One electron on the bare nuclei of C₂H₄O₂ (SMILES OC1CO1)

The 8 nuclei of C₂H₄O₂ are fixed by this idealized Z-matrix, in bohr and degrees:
O1
C2 O1 2.7
C3 C2 2.85 O1 116
O4 C3 2.7 C2 58 O1 105
H5 O1 1.85 C2 109 C3 −85
H6 C2 2.05 O1 118 H5 125
H7 C3 2.05 C2 118 O4 −105
H8 C3 2.05 C2 118 O4 105
One nonrelativistic electron in ℝ³ has H = −½Δ − Σ Zᵢ/rᵢ in atomic units. We enclose the deepest levels of this ion, C₂H₄O₂³¹⁺.

Bounds are rounded outwards (lower ones down, upper ones up). Percentages come from the printed numbers.

Near a nucleus Z, the other 7 attract by Φ + U₁ + U₂ + …, where the multipole Uₗ has the angular mean square (Mₗrˡ)²/(2l+1), so M₁ is the field. Its 1s level should be near e = −Z²/2 − Φ. Distances are shown rounded, but all sums use them unrounded.
O1: Φ = 6/2.7 + 6/4.71 + 8/4.56 + 1/1.85 + 1/4.09 + 1/5.03 + 1/6.46 ≈ 6.390, so e ≈ −38.390. The fields, 0.82 from C2, 0.38 from O4, 0.29 from H5, 0.27 from C3 and 3 more, combine to M₁ = 1.47; M₂ = 0.371 and M₃ = 0.174.
C2: Φ = 8/2.7 + 6/2.85 + 8/2.69 + 1/3.74 + 1/2.05 + 2×1/4.22 ≈ 9.267, so e ≈ −27.267. The fields, 1.1 from O4, 1.1 from O1, 0.74 from C3, 0.24 from H6 and 3 more, combine to M₁ = 1.31; M₂ = 0.484 and M₃ = 0.315.
C3: Φ = 8/4.71 + 6/2.85 + 8/2.7 + 1/5.44 + 1/4.24 + 2×1/2.05 ≈ 8.163, so e ≈ −26.163. The fields, 1.1 from O4, 0.74 from C2, 0.36 from O1, 0.24 from H7 and 3 more, combine to M₁ = 1.68; M₂ = 0.437 and M₃ = 0.227.
O4: Φ = 8/4.56 + 6/2.69 + 6/2.7 + 1/4.56 + 3×1/4.05 ≈ 7.164, so e ≈ −39.164. The fields, 0.83 from C2, 0.82 from C3, 0.38 from O1, 0.061 from H7 and 3 more, combine to M₁ = 1.81; M₂ = 0.410 and M₃ = 0.119.

Cutting space into disjoint balls and their exterior, with Neumann conditions, lowers every level. For a nucleus alone in a ball of radius d, the slopes of hydrogen's regular s and p solutions at Zd give floors, in units of Z²: O (d = 1) has its first two levels above −0.501×64 and −0.159×64; C (d = 0.9) has its first two levels above −0.504×36 and −0.183×36; H (d = 0.6) has no level under −2.557. In O4's ball the others attract by at most Σ Z/(distance − 1) ≈ 8/3.56 + 6/1.69 + 6/1.7 + 1/3.56 + 3×1/3.05, which rounds up to 10.6. The exterior's potential is harmonic, so it is lowest on some ball's surface. For each ball, here are that attraction, the floors under its first two levels, and the floor under the potential on its surface.
ball | others | first | second | surface
O1 | 9.4 | −41.5 | −19.6 | −17.4
C2 | 13.9 | −32.1 | −20.5 | −20.6
C3 | 11.9 | −30.1 | −18.5 | −18.6
O4 | 10.6 | −42.7 | −20.8 | −18.6
H5 (the worst H) | 12.2 | −14.8 | – | −13.9
So at most 4 levels lie under ρ = −20.8, set by O4's second level, and the ground energy is at least −42.7, against −512 for the united atom.

With that count, Temple's lower bound lies about σ²/(−20.8 − e) under the energy of a trial function with variance σ². A plain 1s has σ² ≈ M₁²/Z² + 9M₂²/2Z⁴ + 45M₃²/Z⁶. The factor 1 + Σ Uₗ(1/(lZ²) + r/((l+1)Z)), over l ≤ L, cancels those multipoles and gains about 9M₁²/4Z⁴ + 15M₂²/2Z⁶ + 525M₃²/8Z⁸.
O1: σ² ≈ 1.47²/64 + 0.371²/910 + 0.174²/5825 ≈ 0.034, and with every remainder bounded it is at most 0.035, costing 0.035/17.6 = 0.0020. Polarizing gains 0.0012 + 3.9×10⁻⁶ + 1.2×10⁻⁷, and leaves σ² ≤ 0.00022, 1.9×10⁻⁵, 1.2×10⁻⁵ for L = 1, 2, 3.
C2: σ² ≈ 1.31²/36 + 0.484²/288 + 0.315²/1037 ≈ 0.049, and with every remainder bounded it is at most 0.049, costing 0.049/6.47 = 0.0076. Polarizing gains 0.0030 + 3.8×10⁻⁵ + 3.9×10⁻⁶, and leaves σ² ≤ 0.0011, 0.00022, 9.1×10⁻⁵ for L = 1, 2, 3.
C3: σ² ≈ 1.68²/36 + 0.437²/288 + 0.227²/1037 ≈ 0.079, and with every remainder bounded it is at most 0.080, costing 0.080/5.36 = 0.015. Polarizing gains 0.0049 + 3.1×10⁻⁵ + 2.0×10⁻⁶, and leaves σ² ≤ 0.0015, 0.00030, 0.00024 for L = 1, 2, 3.
O4: σ² ≈ 1.81²/64 + 0.410²/910 + 0.119²/5825 ≈ 0.051, and with every remainder bounded it is at most 0.052, costing 0.052/18.4 = 0.0028. Polarizing gains 0.0018 + 4.8×10⁻⁶ + 5.5×10⁻⁸, and leaves σ² ≤ 0.00030, 2.9×10⁻⁵, 2.5×10⁻⁵ for L = 1, 2, 3.

Lehmann's method treats the 4 functions together: if (H−λ)(H−ρ) is negative on the span of m of them, m levels lie between λ and ρ. Terms between sites are bounded by Cauchy–Schwarz. This and Ritz's upper bounds take 1.0 s of interval arithmetic. The table has each level's enclosure without polarization, its widths before rounding as L grows, and the best enclosure.
level | near | L=0 | widths at L=1, 2, 3 | best | width/Φ
1 | O4 | [−39.1670, −39.1641] | 2×10⁻⁵, 1×10⁻⁶, 1×10⁻⁶ | [−39.165968, −39.165965] | 4×10⁻⁵%
2 | O1 | [−38.3924, −38.3904] | 1×10⁻⁵, 1×10⁻⁶, 6×10⁻⁷ | [−38.3916326, −38.3916319] | 1×10⁻⁵%
3 | C2 | [−27.2748, −27.2672] | 0.0002, 3×10⁻⁵, 1×10⁻⁵ | [−27.27024, −27.27021] | 0.0003%
4 | C3 | [−26.179, −26.163] | 0.0003, 5×10⁻⁵, 4×10⁻⁵ | [−26.16829, −26.16824] | 0.0006%

The O levels spread over at least 0.774, from O4 up to O1. The C levels spread over at least 1.10, from C2 up to C3. To more digits C3's e is in [−26.1632690, −26.1632689], so level 4 lies between 0.00497 and 0.00503 below it. The balls' −42.7 was 9.0% too low.